Choosing N-representability conditions beyond P, Q and G: 6 electrons in 7 orbitals of the pentadienyl cation with its C3–C4 bond stretched to 1.60 Å

The pentadienyl cation (C₅H₇⁺, SMILES C=C[CH+]C=C, with its heavy atoms numbered from the left), with its C3–C4 bond stretched from 1.40 to 1.60 Å. Bond lengths in Å: C1–C2, C4–C5 1.36; C2–C3 1.40. We keep 6 electrons in 7 atom-centred combinations of RHF/6-31G orbitals, and freeze the other 30. They are 1 = sp(C3→C4), 2 = sp(C4→C3), 3 = p(C1), 4 = p(C2), 5 = p(C3), 6 = p(C4), 7 = p(C5).

H = Σ h_pq E_pq + ½ Σ (pq|rs)(E_pq E_rs − δ_qr E_ps), where E_pq = a_p†a_q + b_p†b_q, and a and b annihilate up and down electrons. Our bounds are for this finite model, defined by these rounded integrals, with h_pq = h_qp, (pq|rs) = (qp|rs) = (rs|pq) and all others zero. All energies are in millihartree.
h11 = −2475, h22 = −2424, h33 = −1400, h44 = −1791, h55 = −2227, h66 = −2164, h77 = −1592, h12 = −406, h34 = −131, h35 = 13, h36 = −3, h37 = −2, h45 = −109, h46 = 2, h56 = −77, h57 = 8, h67 = −116
(11|11) = 795, (11|22) = 477, (11|33) = 192, (11|44) = 303, (11|55) = 615, (11|66) = 360, (11|77) = 221, (22|22) = 794, (22|33) = 144, (22|44) = 215, (22|55) = 359, (22|66) = 607, (22|77) = 311, (33|33) = 620, (33|44) = 327, (33|55) = 205, (33|66) = 132, (33|77) = 104, (44|44) = 631, (44|55) = 322, (44|66) = 191, (44|77) = 133, (55|55) = 633, (55|66) = 295, (55|77) = 194, (66|66) = 619, (66|77) = 326, (77|77) = 615
(12|12) = 12, (14|14) = 1, (15|15) = 69, (16|16) = 2, (25|25) = 2, (26|26) = 63, (27|27) = 1, (34|34) = 5, (45|45) = 4, (56|56) = 3, (67|67) = 5
(11|12) = 10, (11|34) = −4, (11|35) = −2, (11|36) = 1, (11|45) = −14, (11|46) = 1, (11|56) = −3, (11|57) = −2, (11|67) = −5, (22|12) = 7, (22|34) = −2, (22|35) = −1, (22|36) = 3, (22|45) = −5, (22|46) = 2, (22|56) = −3, (22|67) = −18, (33|12) = −2, (33|34) = −11, (33|35) = −1, (33|36) = 2, (33|37) = 2, (33|45) = −3, (33|46) = −1, (33|56) = −2, (44|12) = −2, (44|34) = −12, (44|45) = −9, (44|46) = 1, (44|47) = 2, (44|56) = −3, (44|57) = −1, (44|67) = −1, (55|12) = −3, (55|34) = −3, (55|35) = −1, (55|45) = −9, (55|46) = 1, (55|56) = −10, (55|57) = −2, (55|67) = −2, (66|12) = −5, (66|34) = −2, (66|35) = −1, (66|36) = 2, (66|45) = −3, (66|46) = 2, (66|56) = −8, (66|57) = 1, (66|67) = −13, (77|12) = −4, (77|37) = 2, (77|45) = −2, (77|47) = 2, (77|56) = −2, (77|57) = −1, (77|67) = −12
(12|56) = 4, (12|67) = 1, (13|15) = −1, (14|15) = −5, (14|26) = −1, (15|16) = 5, (15|25) = 3, (15|26) = 17, (15|27) = −1, (16|25) = 2, (16|26) = 3, (25|26) = 5, (26|27) = −6, (34|45) = 1, (56|67) = 1

How cheaply can we bound the energy E of the lowest singlet to within 0.5? The variational 2-RDM (two-electron reduced density matrix) lower bound, or bootstrap, is a semidefinite program. Its unknowns are the one- and two-body moments (expectation values), and it minimizes ⟨H⟩ under conditions that the true state meets. The moments that it finds, the minimizer, need not be those of any state. They can be taken real, and averaged over spin rotations and the changes of orbitals' signs that leave H unchanged. We start with the sum rules ⟨N⟩ = 6, ⟨E_pq N⟩ = 6⟨E_pq⟩ and ⟨S²⟩ = 0, and with ⟨O†O⟩ ≥ 0 for every O that removes two electrons (the P condition), adds two (Q) or moves one (G). At each step we try further conditions, going on to larger ones, up to a limit, if none gains much. We shortlist them by their results, and from that list keep the cheapest that meets the target, or else the cheapest that gains at least half as much as the best.

For orbital 1, say, α1 = a1†a1, β1 = b1†b1, α1′ = 1 − α1, n1 = E11, q1 = n1 − 1, S1 is its spin, and s1 projects on single occupation. A configuration lists the number of electrons in each orbital. The upper bound comes from a trial state, here the lowest singlet eigenvector, at −9062.80. Its main configurations, with their weights rounded down, are 1111011 11.3%, 1101111 6.3%, 1102011 5.9%, 2011011 5.7%, 1110111 5.2%, 1111020 4.5%. Numbers are computed in floating point unless they are called proved. Proved bounds are rounded outwards. Unproved energies and gains can be off by 1 in their last digit, as we round them so that they add up. Working uses the printed numbers, an expectation value given without working uses the unrounded moments, and a 0 may be a small number rounded.

Step 1. P, Q and G give −9074.12, which leaves a gap of 11.32. We show a few of the moments, rounded, in units of 10⁻⁴. We mostly pick ones that differ a lot from the trial state's, or that a test below depends on.
moment | meaning | trial state | minimizer
s4 | p(C2) singly occupied | 6003 | 6180
s5 | p(C3) singly occupied | 4658 | 5029
S1·S6 | spin correlation of sp(C3→C4) and p(C4) | −174 | −398
S2·S6 | spin correlation of sp(C4→C3) and p(C4) | 164 | 370
E54 | an electron from p(C2) to p(C3) | 5570 | 5595
E51² | a pair from sp(C3→C4) to p(C3) | −179 | −385
E43n4 | an electron from p(C1) to p(C2), times electrons in p(C2) | 4056 | 3868
Against the trial state, the minimizer changes the terms of H that move no electrons by −24.8. Among the others, it saves most on moving a pair from sp(C3→C4) to p(C3) (−1.4), then an electron from p(C2) to p(C3) (−0.6), then an electron from p(C3) to p(C4) (−0.6).

Erdahl's T1 condition is ⟨O†O + OO†⟩ ≥ 0 for any sum O of products of three annihilators. The three-body terms cancel. T2 is like T1, but for products of a creator followed by two annihilators. The negative eigenvalues of the whole T1 matrix, over spin orbitals, add up to −2939 in those units, with most weight on products of the orbitals 345 (8%), 126 (4%), 125 (4%) and 167 (3%). Those of T2 add up to −16731, led by 5†67 (2%), 5†34 (1%), 2†12 (1%) and 1†12 (1%).

To find the numbered tests, we scan thousands of simple inequalities at the minimizer, and pick a few that it breaks, favouring short ones with a large estimated gain.

(1) This tests the amplitude for moving an electron from p(C1) to p(C2) with the T1 operators u = a3b3a4, v = a3a4b4 and w = a3a5b5, writing (u,v) for ⟨u†v + vu†⟩.
(u,u) = ⟨α3β3α4 + α3′β3′α4′⟩ = ⟨1 − α3 − β3 − α4 + α3β3 + α3α4 + β3α4⟩ = 10000 − 3365 − 3365 − 4930 + 383 + 58 + 2134 = 915
(v,v) = ⟨α3α4β4 + α3′α4′β4′⟩ = ⟨1 − α3 − α4 − β4 + α3α4 + α3β4 + α4β4⟩ = 10000 − 3365 − 4930 − 4930 + 58 + 2134 + 1840 = 807
(w,w) = ⟨α3α5β5 + α3′α5′β5′⟩ = ⟨1 − α3 − α5 − β5 + α3α5 + α3β5 + α5β5⟩ = 10000 − 3365 − 2945 − 2945 + 684 + 1139 + 430 = 2998
(u,v) = ⟨b4†b3 − b4†b3α3 − b4†b3α4⟩ = 3679 − 892 − 1934 = 853
(u,w) = ⟨−a5†b5†b3a4⟩ = −253
(v,w) = ⟨a5†b5†b4a4⟩ = 374
For O = 5u − 5v + w, (O,O) = 25(915) + 25(807) + 2998 − 50(853) + 10(−253) − 10(374) = −2872, which is impossible. The trial state gives 1058. Mixing in 2872/3930 ≈ 73% of the trial state would repair it, so alone it can close at most that much of the gap.

(2) X = −q3 − q4 − q5, or 3 less the electrons in p(C1), p(C2) and p(C3), takes integer values, so X² ≥ X.
⟨X⟩ = ⟨−q3 − q4 − q5⟩ = −(−3271) − (−140) − (−4110) = 7521
⟨X²⟩ = ⟨3 − s3 − s4 − s5 + 2 q3q4 + 2 q3q5 + 2 q4q5⟩ = 30000 − 5963 − 6180 − 5029 + 2(−2207) + 2(1028) + 2(−1524) = 7422
⟨½X(X − 1)⟩ = ½(7422) − ½(7521) = −49.5, which is impossible. The trial state gives 77. So alone it can close at most 49.5/126.5 ≈ 39% of the gap.

T2′ extends T2 by letting each of its two squares add its own single annihilators, on any of the same orbitals, to O. Braces limit O to some orbitals. Three sets in braces give the orbitals for each of O's three factors. We can ask that a few orbitals have a positive reduced density matrix, with only the electron numbers and spins that the other orbitals can complete. Its higher moments are new unknowns, shared with any other condition on those orbitals.
A condition's cost is its number of Lagrange multipliers: one for an equation or inequality, and r(r + 1)/2 for each spin block with r rows, which makes 3724 for P, Q and G. Its least eigenvalue is that of its matrix at the current minimizer, in the moments' units, with a row for each distinct product of operators. Its gain is the rise in the bound when we add it and solve again. A density matrix has a row for each allowed state. Higher moments are chosen to make the least eigenvalue as large as possible, even where kept conditions share them.
To search for good orbitals for a type of condition, we estimate the gains of many choices, solve with up to three of the most promising, and list the best. Other candidates may just take the orbitals of a numbered test. In all we solve with 13 conditions, and list 7.
condition | cost | least eigenvalue | gain
(1) alone | 1 | – | 0.85
(2) alone | 1 | – | 0.16
T1 on {3,4,5} | 37 | −75 | 1.41
density matrix of {3,4,5} | 105 | −5.6 | 1.88
T1 on {4}{3,5}{3,4,6,7} | 106 | −64 | 1.90
density matrices of {1,2,5} and {1,2,6} | 210 | −3.4 | 1.69
T2′ on {4,5,6,7}†{7}{6,7} | 220 | −15 | 0.02
We keep T1 on {3,4,5}, and the gap falls to 9.91.

Step 2.
moment | meaning | trial state | minimizer
S1·S2 | spin correlation of sp(C3→C4) and sp(C4→C3) | −4324 | −4353
S1·S6 | spin correlation of sp(C3→C4) and p(C4) | −174 | −379
S2·S6 | spin correlation of sp(C4→C3) and p(C4) | 164 | 356
E54 | an electron from p(C2) to p(C3) | 5570 | 5651
E76n7 | an electron from p(C4) to p(C5), times electrons in p(C5) | 2518 | 2421

The negative eigenvalues of T1 add up to −2777, led by 345 (7%), 126 (4%), 167 (4%) and 125 (4%). Those of T2 add up to −15096, led by 5†67 (2%), 7†56 (1%), 2†12 (1%) and 6†67 (1%).

(3) This tests the amplitude for moving an electron from p(C4) to p(C5) with the T1 operators u = a6a7b7, v = a6b6a7 and w = a5b5a7.
(u,u) = ⟨α6α7β7 + α6′α7′β7′⟩ = ⟨1 − α6 − α7 − β7 + α6α7 + α6β7 + α7β7⟩ = 542
(v,v) = ⟨α6β6α7 + α6′β6′α7′⟩ = ⟨1 − α6 − β6 − α7 + α6β6 + α6α7 + β6α7⟩ = 643
(w,w) = ⟨α5β5α7 + α5′β5′α7′⟩ = ⟨1 − α5 − β5 − α7 + α5β5 + α5α7 + β5α7⟩ = 3026
(u,v) = ⟨b7†b6 − b7†b6α6 − b7†b6α7⟩ = 597
(u,w) = ⟨−a6†b7†b5a5⟩ = −170
(v,w) = ⟨a6†b6†b5a5⟩ = 275
For O = 8u − 7v + w, (O,O) = 64(542) + 49(643) + 3026 − 112(597) + 16(−170) − 14(275) = −4213, which is impossible. The trial state gives 2582.

(4) This tests the spins and occupations of sp(C3→C4), sp(C4→C3) and p(C4) with the T2 operators u = b1†a1a2, v = b5†a2a5 and w = b6†a2a6.
(u,u) = ⟨α1β1′α2 + α1′β1α2′⟩ = ⟨β1 − α1β1 + α1α2 − β1α2⟩ = 5329 − 2420 + 1 − 2903 = 7
(v,v) = ⟨α2α5β5′ + α2′α5′β5⟩ = ⟨β5 + α2α5 − α2β5 − α5β5⟩ = 2911 + 1431 − 1596 − 464 = 2282
(w,w) = ⟨α2α6β6′ + α2′α6′β6⟩ = ⟨β6 + α2α6 − α2β6 − α6β6⟩ = 4982 + 2271 − 2034 − 1820 = 3399
(u,v) = ⟨a1†b5†b1a5⟩ = −168
(u,w) = ⟨a1†b6†b1a6⟩ = 253
(v,w) = ⟨−a5†b6†b5a6⟩ = −669
For O = 19u + v − w, (O,O) = 361(7) + 2282 + 3399 + 38(−168) − 38(253) − 2(−669) = −6452, which is impossible. The trial state gives 2919. So alone it can close at most 6452/9371 ≈ 69% of the gap.

We solve with 18 conditions, and list 10.
condition | cost | least eigenvalue | gain
(4) alone | 1 | – | 0.47
(4) with any coefficients | 6 | −19 | 0.48
T1 on {5,6,7} | 37 | −50 | 0.61
T1 on {1,2}{1,2}{5,6} | 39 | −37 | 0.60
density matrix of {1,2,6} | 105 | −2.9 | 1.20
T1 on {4}{3,5}{3,4,6,7} | 106 | −30 | 0.64
(3) for every choice of orbitals | 210 | – | 0.30
T1 on {1,2,5,6} | 220 | −37 | 0.92
density matrices of {1,2,5}, {1,2,6} and {1,2,7} | 315 | −2.9 | 1.69
T2 on {3,4,5,6,7}†{7}{4,6,7} | 380 | −37 | 0.31
We keep the density matrix of {1,2,6}, and the gap falls to 8.71.

Step 3.
moment | meaning | trial state | minimizer
s6 | p(C4) singly occupied | 6234 | 6335
S1·S5 | spin correlation of sp(C3→C4) and p(C3) | 121 | 274
S2·S5 | spin correlation of sp(C4→C3) and p(C3) | −128 | −265
E65 | an electron from p(C3) to p(C4) | 4407 | 4489
E76n7 | an electron from p(C4) to p(C5), times electrons in p(C5) | 2518 | 2419

The negative eigenvalues of T1 add up to −2551, led by 345 (8%), 125 (4%), 167 (3%) and 677 (3%). Those of T2 add up to −14140, led by 5†67 (2%), 7†56 (2%), 6†67 (1%) and 7†67 (1%).

(5) This tests the amplitude for moving an electron from p(C4) to p(C5) with the T1 operators u = a6b6a7, v = a6a7b7, w = a5a6b6 and x = a5a7b7.
(u,u) = ⟨α6β6α7 + α6′β6′α7′⟩ = ⟨1 − α6 − β6 − α7 + α6β6 + α6α7 + β6α7⟩ = 642
(v,v) = ⟨α6α7β7 + α6′α7′β7′⟩ = ⟨1 − α6 − α7 − β7 + α6α7 + α6β7 + α7β7⟩ = 562
(w,w) = ⟨α5α6β6 + α5′α6′β6′⟩ = ⟨1 − α5 − α6 − β6 + α5α6 + α5β6 + α6β6⟩ = 1217
(x,x) = ⟨α5α7β7 + α5′α7′β7′⟩ = ⟨1 − α5 − α7 − β7 + α5α7 + α5β7 + α7β7⟩ = 2221
(u,v) = ⟨b7†b6 − b7†b6α6 − b7†b6α7⟩ = 612
(u,w) = ⟨−a7†a5 + a7†a5α6 + a7†a5β6⟩ = −681
(u,x) = ⟨−a5†b7†b6a6⟩ = −969
(v,w) = ⟨−a7†b7†b6a5⟩ = −441
(v,x) = ⟨−a6†a5 + a6†a5α7 + a6†a5β7⟩ = −965
(w,x) = ⟨a7†b7†b6a6⟩ = 997
For O = 6u − 6v + 2w − x, (O,O) = 36(642) + 36(562) + 4(1217) + 2221 − 72(612) + 24(−681) − 12(−969) − 24(−441) + 12(−965) − 4(997) = −3331, which is impossible. The trial state gives 979. So alone it can close at most 3331/4310 ≈ 77% of the gap.

We solve with 15 conditions, and list 7.
condition | cost | least eigenvalue | gain
(5) alone | 1 | – | 0.51
T1 on {5,6,7} | 37 | −51 | 0.66
density matrix of {5,6,7} | 105 | −5.5 | 1.42
T1 on {3,4}{3,5}{4,5,6} | 130 | −36 | 0.84
T1 on {4,5,6,7} | 220 | −62 | 0.82
density matrices of {1,2,5}, {3,4,5} and {5,6,7} | 315 | −5.5 | 2.36
T2′ on {3,4,5,6,7}†{6,7}{6,7} | 480 | −50 | 0.37
We keep the density matrix of {5,6,7}, and the gap falls to 7.29.

Step 4.
moment | meaning | trial state | minimizer
S1·S3 | spin correlation of sp(C3→C4) and p(C1) | −34 | −133
S1·S5 | spin correlation of sp(C3→C4) and p(C3) | 121 | 273
S2·S5 | spin correlation of sp(C4→C3) and p(C3) | −128 | −258
E43 | an electron from p(C1) to p(C2) | 7521 | 7399
E54 | an electron from p(C2) to p(C3) | 5570 | 5661
Against the trial state, the minimizer changes the terms of H that move no electrons by −13.3. Among the others, it saves most on moving an electron from p(C2) to p(C3) (−2.4), then a pair from sp(C3→C4) to p(C3) (−1.5), then an electron from p(C3) to p(C4) (−1.0).

The negative eigenvalues of T1 add up to −2185, led by 345 (8%), 125 (5%), 167 (3%) and 245 (3%). Those of T2 add up to −12220, led by 5†67 (2%), 3†12 (1%), 7†56 (1%) and 6†34 (1%).

(6) This tests the amplitude for moving an electron from p(C1) to p(C2) with the T2 operators u = b3†a1a2 and v = b4†a1a2.
(u,u) = ⟨α1α2β3′ + α1′α2′β3⟩ = ⟨β3 + α1α2 − α1β3 − α2β3⟩ = 3353 + 8 − 1852 − 1521 = −12, which is already impossible
(v,v) = ⟨α1α2β4′ + α1′α2′β4⟩ = ⟨β4 + α1α2 − α1β4 − α2β4⟩ = 4958 + 8 − 2694 − 2257 = 15
(u,v) = ⟨b4†b3 − b4†b3α1 − b4†b3α2⟩ = 3700 − 2029 − 1651 = 20
For O = 2u − v, (O,O) = 4(−12) + 15 − 4(20) = −113, which is impossible. The trial state gives 31. So alone it can close at most 113/144 ≈ 78% of the gap.

(7) This tests the spins and occupations of sp(C3→C4), sp(C4→C3) and p(C3) with the T1 operators u = a1a2b5 and v = a1b2a5.
(u,u) = ⟨α1α2β5 + α1′α2′β5′⟩ = ⟨1 − α1 − α2 − β5 + α1α2 + α1β5 + α2β5⟩ = 10000 − 5332 − 4652 − 2889 + 8 + 1277 + 1583 = −5, which is already impossible
(v,v) = ⟨α1β2α5 + α1′β2′α5′⟩ = ⟨1 − α1 − β2 − α5 + α1β2 + α1α5 + β2α5⟩ = 10000 − 5332 − 4652 − 2889 + 2898 + 1459 + 1583 = 3067
(u,v) = ⟨−a2†b5†b2a5⟩ = −172
For O = 15u + v, (O,O) = 225(−5) + 3067 + 30(−172) = −3218, which is impossible. The trial state gives 2240.

Doublet or quartet limits O to that spin.
We solve with 27 conditions, and list 12. From a long list like this one we also drop some at random, but never the best of all.
condition | cost | least eigenvalue | gain
(6) alone | 1 | – | 0.06
(6) with any coefficients | 3 | −22 | 0.06
(7) with any coefficients | 3 | −14 | 0.13
density matrix of {1,2,5} | 105 | −3.4 | 0.42
(7) for every choice of orbitals | 210 | – | 0.13
density matrices of {1,2,5}, {3,4,5} and {5,6,7} | 315 | −3.4 | 0.94
T1 on {4,5}{3,5,6}{3,4,5,7} | 423 | −60 | 1.22
T2′ on {3,4,5,6,7}†{1}{1,2} | 450 | −32 | 0.29
quartet T2 on {3,4,5,7}†{3,5,6,7}{4,5,6,7} | 820 | −64 | 1.57
T1 on {1,2,4,5,6} | 875 | −43 | 0.90
density matrix of {3,4,5,6} | 902 | −1.8 | 2.00
T1 on {2,3,4}{2,3,5}{1,3,4,5,7} | 1312 | −47 | 1.36
We keep T1 on {4,5}{3,5,6}{3,4,5,7}, and the gap falls to 6.07.

Step 5.
moment | meaning | trial state | minimizer
q1q5 | excess electrons in sp(C3→C4) times excess electrons in p(C3) | −877 | −958
S1·S2 | spin correlation of sp(C3→C4) and sp(C4→C3) | −4324 | −4339
S1·S5 | spin correlation of sp(C3→C4) and p(C3) | 121 | 298
S2·S5 | spin correlation of sp(C4→C3) and p(C3) | −128 | −299
E54 | an electron from p(C2) to p(C3) | 5570 | 5636

The negative eigenvalues of T1 add up to −1819, led by 125 (7%), 124 (4%), 127 (4%) and 167 (4%). Those of T2 add up to −10609, led by 5†67 (2%), 1†12 (2%), 2†12 (1%) and 3†12 (1%).

(8) This tests the amplitude for moving two electrons from sp(C4→C3) and p(C1) to sp(C3→C4) and p(C2) with the T1 operators u = a1a2b5, v = a1b2a4, w = a1b2a5 and x = a2b2a3.
(u,u) = ⟨α1α2β5 + α1′α2′β5′⟩ = ⟨1 − α1 − α2 − β5 + α1α2 + α1β5 + α2β5⟩ = −1, which is already impossible
(v,v) = ⟨α1β2α4 + α1′β2′α4′⟩ = ⟨1 − α1 − β2 − α4 + α1β2 + α1α4 + β2α4⟩ = 2841
(w,w) = ⟨α1β2α5 + α1′β2′α5′⟩ = ⟨1 − α1 − β2 − α5 + α1β2 + α1α5 + β2α5⟩ = 3090
(x,x) = ⟨α2β2α3 + α2′β2′α3′⟩ = ⟨1 − α2 − β2 − α3 + α2β2 + α2α3 + β2α3⟩ = 2208
(u,v) = ⟨−a2†b5†b2a4⟩ = −99
(u,w) = ⟨−a2†b5†b2a5⟩ = −199
(u,x) = ⟨a1†b5†b2a3⟩ = −63
(v,w) = ⟨−a5†a4 + a5†a4α1 + a5†a4β2⟩ = 99
(v,x) = ⟨a1†a4†a3a2⟩ = 1803
(w,x) = ⟨a1†a5†a3a2⟩ = 841
For O = 11u + v + w − x, (O,O) = 121(−1) + 2841 + 3090 + 2208 + 22(−99) + 22(−199) − 22(−63) + 2(99) − 2(1803) − 2(841) = −2242, which is impossible. The trial state gives 1762. So alone it can close at most 2242/4004 ≈ 56% of the gap.

(9) This tests the spins and occupations of sp(C3→C4), sp(C4→C3) and p(C3) with the T2 operators u = b1†a1a2 and v = b5†a2a5.
(u,u) = ⟨α1β1′α2 + α1′β1α2′⟩ = ⟨β1 − α1β1 + α1α2 − β1α2⟩ = 5346 − 2440 + 8 − 2901 = 13
(v,v) = ⟨α2α5β5′ + α2′α5′β5⟩ = ⟨β5 + α2α5 − α2β5 − α5β5⟩ = 2867 + 1383 − 1582 − 488 = 2180
(u,v) = ⟨a1†b5†b1a5⟩ = −198
For O = 11u + v, (O,O) = 121(13) + 2180 + 22(−198) = −603, which is impossible. The trial state gives 1734.

We solve with 15 conditions, and list 10.
condition | cost | least eigenvalue | gain
(8) alone | 1 | – | 0.25
T2 on {1,5}†{2}{1,5} | 46 | −7.9 | 0.06
T1 on {2}{1,2}{3,4,5} | 51 | −40 | 0.57
density matrices of {1,2,3}, {1,2,5}, {1,2,7} and {4,5,7} | 420 | −3.2 | 0.99
T2 on {1,2,5} | 423 | −23 | 0.16
T1 on {1,2,4,5,6} | 875 | −40 | 1.07
density matrix of {3,4,5,6} | 902 | −0.77 | 0.95
density matrix of {1,2,5,6} | 902 | −1.1 | 2.09
T2′ on {1,3,4,5,6}†{1,2}{1,5} | 1248 | −37 | 0.51
T1 on {1,2,5}{1,2,6}{2,4,5,6,7} | 1312 | −44 | 1.70
We keep T1 on {1,2,4,5,6}, and the gap falls to 5.00.

Step 6.
moment | meaning | trial state | minimizer
q3q7 | excess electrons in p(C1) times excess electrons in p(C5) | 480 | 371
S1·S5 | spin correlation of sp(C3→C4) and p(C3) | 121 | 224
S2·S5 | spin correlation of sp(C4→C3) and p(C3) | −128 | −247
S3·S7 | spin correlation of p(C1) and p(C5) | −500 | −618
E54 | an electron from p(C2) to p(C3) | 5570 | 5633

The negative eigenvalues of T1 add up to −1818, led by 167 (5%), 124 (4%), 367 (4%) and 123 (3%). Those of T2 add up to −10849, led by 7†56 (1%), 2†12 (1%), 3†24 (1%) and 1†12 (1%).

(10) This tests the amplitude for moving an electron from p(C2) to p(C4) with the T1 operators u = a3a6a7, v = a3a4a7 and w = a5a6a7.
(u,u) = ⟨α3α6α7 + α3′α6′α7′⟩ = ⟨1 − α3 − α6 − α7 + α3α6 + α3α7 + α6α7⟩ = 483
(v,v) = ⟨α3α4α7 + α3′α4′α7′⟩ = ⟨1 − α3 − α4 − α7 + α3α4 + α3α7 + α4α7⟩ = 797
(w,w) = ⟨α5α6α7 + α5′α6′α7′⟩ = ⟨1 − α5 − α6 − α7 + α5α6 + α5α7 + α6α7⟩ = 64
(u,v) = ⟨−a6†a4 + a6†a4α3 + a6†a4α7⟩ = 627
(u,w) = ⟨−a5†a3 + a5†a3α6 + a5†a3α7⟩ = 161
(v,w) = ⟨a5†a6†a4a3⟩ = 173
For O = 3u − 2v − 2w, (O,O) = 9(483) + 4(797) + 4(64) − 12(627) − 12(161) + 8(173) = −281, which is impossible. The trial state gives 264.

We solve with 22 conditions, and list 12.
condition | cost | least eigenvalue | gain
(10) with any coefficients | 6 | −18 | 0.08
T2′ on {4,5,6,7}†{6,7}{6,7} | 310 | −16 | 0.03
density matrices of {1,2,3}, {1,2,7} and {3,4,5} | 315 | −1.6 | 0.21
T1 on {3,4,5,6,7} | 875 | −66 | 0.78
density matrix of {4,5,6,7} | 902 | −1.7 | 1.09
density matrix of {1,2,5,6} | 902 | −0.42 | 1.10
density matrices of {1,2,6,7} and {4,5,6,7} | 1804 | −1.7 | 1.59
T1 on {1,2,4,5,6,7} | 2695 | −46 | 1.01
T2′ on {4,5,6,7} | 2928 | −60 | 0.54
T2 on {3,4,5,6,7}†{3,6,7}{4,6,7} | 2950 | −54 | 0.67
all of T1 | 6958 | −79 | 2.16
T2′ on {3,4,5,6,7}†{3,4,5}{4,5,6,7} | 7140 | −99 | 1.48
We keep the density matrix of {1,2,5,6}, and the gap falls to 3.90.

Step 7.
moment | meaning | trial state | minimizer
S1·S3 | spin correlation of sp(C3→C4) and p(C1) | −34 | −79
S3·S7 | spin correlation of p(C1) and p(C5) | −500 | −583
E54 | an electron from p(C2) to p(C3) | 5570 | 5614
E65 | an electron from p(C3) to p(C4) | 4407 | 4478
E43q2 | an electron from p(C1) to p(C2), times excess electrons in sp(C4→C3) | −603 | −663
Against the trial state, the minimizer changes the terms of H that move no electrons by −7.7. Among the others, it saves most on moving an electron from p(C3) to p(C4) (−1.4), then an electron from p(C2) to p(C3) (−1.2), then a pair from sp(C3→C4) to p(C3) (−0.6).

The negative eigenvalues of T1 add up to −1578, led by 367 (5%), 124 (4%), 167 (4%) and 567 (3%). Those of T2 add up to −9437, led by 7†56 (2%), 3†12 (1%), 4†67 (1%) and 5†67 (1%).

(11) This tests the amplitude for moving an electron from p(C1) to p(C2) with the T2 operators u = b3†a1a2, v = b4†a1a2 and w = b6†a1a2.
(u,u) = ⟨α1α2β3′ + α1′α2′β3⟩ = ⟨β3 + α1α2 − α1β3 − α2β3⟩ = −8, which is already impossible
(v,v) = ⟨α1α2β4′ + α1′α2′β4⟩ = ⟨β4 + α1α2 − α1β4 − α2β4⟩ = 28
(w,w) = ⟨α1α2β6′ + α1′α2′β6⟩ = ⟨β6 + α1α2 − α1β6 − α2β6⟩ = 14
(u,v) = ⟨b4†b3 − b4†b3α1 − b4†b3α2⟩ = 23
(u,w) = ⟨b6†b3 − b6†b3α1 − b6†b3α2⟩ = 19
(v,w) = ⟨b6†b4 − b6†b4α1 − b6†b4α2⟩ = −1
For O = 2u − v − w, (O,O) = 4(−8) + 28 + 14 − 4(23) − 4(19) + 2(−1) = −160, which is impossible. The trial state gives 39.

We solve with 8 conditions, and list 6.
condition | cost | least eigenvalue | gain
(11) with any coefficients | 6 | −27 | 0.10
T2 on {3,4,6}†{1}{2} | 27 | −27 | 0.10
density matrix of {4,5,6,7} | 902 | −1.8 | 1.31
T2′ on {4,5,6,7}†{4,6,7}{4,5,6,7} | 2646 | −60 | 0.59
all of T1 | 6958 | −82 | 1.40
T2′ on {3,4,5,6,7} | 10455 | −140 | 2.04
The last addition has raised the gain of the density matrix of {4,5,6,7} from 1.09 to 1.31. We keep the density matrix of {4,5,6,7}, and the gap falls to 2.59.

Step 8.
moment | meaning | trial state | minimizer
S1·S3 | spin correlation of sp(C3→C4) and p(C1) | −34 | −71
S1·S6 | spin correlation of sp(C3→C4) and p(C4) | −174 | −230
E65 | an electron from p(C3) to p(C4) | 4407 | 4440
E63q2 | an electron from p(C1) to p(C4), times excess electrons in sp(C4→C3) | −64 | −119
E13E61 | electrons from p(C1) to sp(C3→C4) and from sp(C3→C4) to p(C4) | 762 | 709

The negative eigenvalues of T1 add up to −1271, led by 133 (5%), 134 (5%), 126 (4%) and 123 (4%). Those of T2 add up to −7399, led by 4†13 (2%), 3†24 (2%), 1†12 (2%) and 3†34 (2%).

(12) This tests the amplitude for moving a pair from sp(C3→C4) to sp(C4→C3) with the T2 operators u = b3†a1a2, v = b6†a1a2, w = b1†a2a7 and x = b2†a1a7.
(u,u) = ⟨α1α2β3′ + α1′α2′β3⟩ = ⟨β3 + α1α2 − α1β3 − α2β3⟩ = 6
(v,v) = ⟨α1α2β6′ + α1′α2′β6⟩ = ⟨β6 + α1α2 − α1β6 − α2β6⟩ = 16
(w,w) = ⟨β1′α2α7 + β1α2′α7′⟩ = ⟨β1 − β1α2 − β1α7 + α2α7⟩ = 2218
(x,x) = ⟨α1β2′α7 + α1′β2α7′⟩ = ⟨β2 − α1β2 + α1α7 − β2α7⟩ = 1979
(u,v) = ⟨b6†b3 − b6†b3α1 − b6†b3α2⟩ = 33
(u,w) = ⟨a7†b3†b1a1⟩ = 19
(u,x) = ⟨−a7†b3†b2a2⟩ = 3
(v,w) = ⟨a7†b6†b1a1⟩ = −18
(v,x) = ⟨−a7†b6†b2a2⟩ = 12
(w,x) = ⟨−a2†b2†b1a1⟩ = −1961
For O = 7u − 6v − w − x, (O,O) = 49(6) + 36(16) + 2218 + 1979 − 84(33) − 14(19) − 14(3) + 12(−18) + 12(12) + 2(−1961) = −2007, which is impossible. The trial state gives 917. So alone it can close at most 2007/2924 ≈ 69% of the gap.

We solve with 8 conditions, and list 7.
condition | cost | least eigenvalue | gain
(12) alone | 1 | – | 0.03
(12) with any coefficients | 10 | −24 | 0.03
density matrices of {1,2,3}, {1,2,4}, {1,2,7} and {3,4,5} | 420 | −0.60 | 0.15
density matrix of {3,4,5,6} | 902 | −0.67 | 0.93
all of T1 | 6958 | −72 | 0.63
T2′ on {3,4,5,6,7} | 10455 | −76 | 0.88
quartet T2 | 10878 | −68 | 0.91
We keep the density matrix of {3,4,5,6}, and the gap falls to 1.66.

We stop here, at our limit of eight steps.

These eight additions cost 4251, and fall short of the target. Leaving out each addition in turn would lose 0.00, 0.00, 0.00, 0.02, 0.05, 1.12, 1.07 and 0.93. For comparison, P, Q and G would leave 2.92 with all of T1 at a cost of 6958, or 0.50 with all of T2′ at a cost of 74781.

For the conditions that we kept, the Lagrange multipliers write H as a constant plus terms with nonnegative expectation values (a sum-of-squares certificate, too long to print). Rounding them and the trial state, checking in exact arithmetic and rounding the result outwards proves −9064.46 ≤ E ≤ −9062.79.
Evaluating the certificate in the trial state shows where the remaining gap is, rounded so as to add up: 0.11 in P, 0.02 in Q, 0.96 in G, 0.03 in T1 on {4,5}{3,5,6}{3,4,5,7}, 0.05 in T1 on {1,2,4,5,6}, 0.14 in the density matrix of {1,2,5,6}, 0.22 in the density matrix of {4,5,6,7} and 0.13 in the density matrix of {3,4,5,6}. The other conditions have under 0.01 each.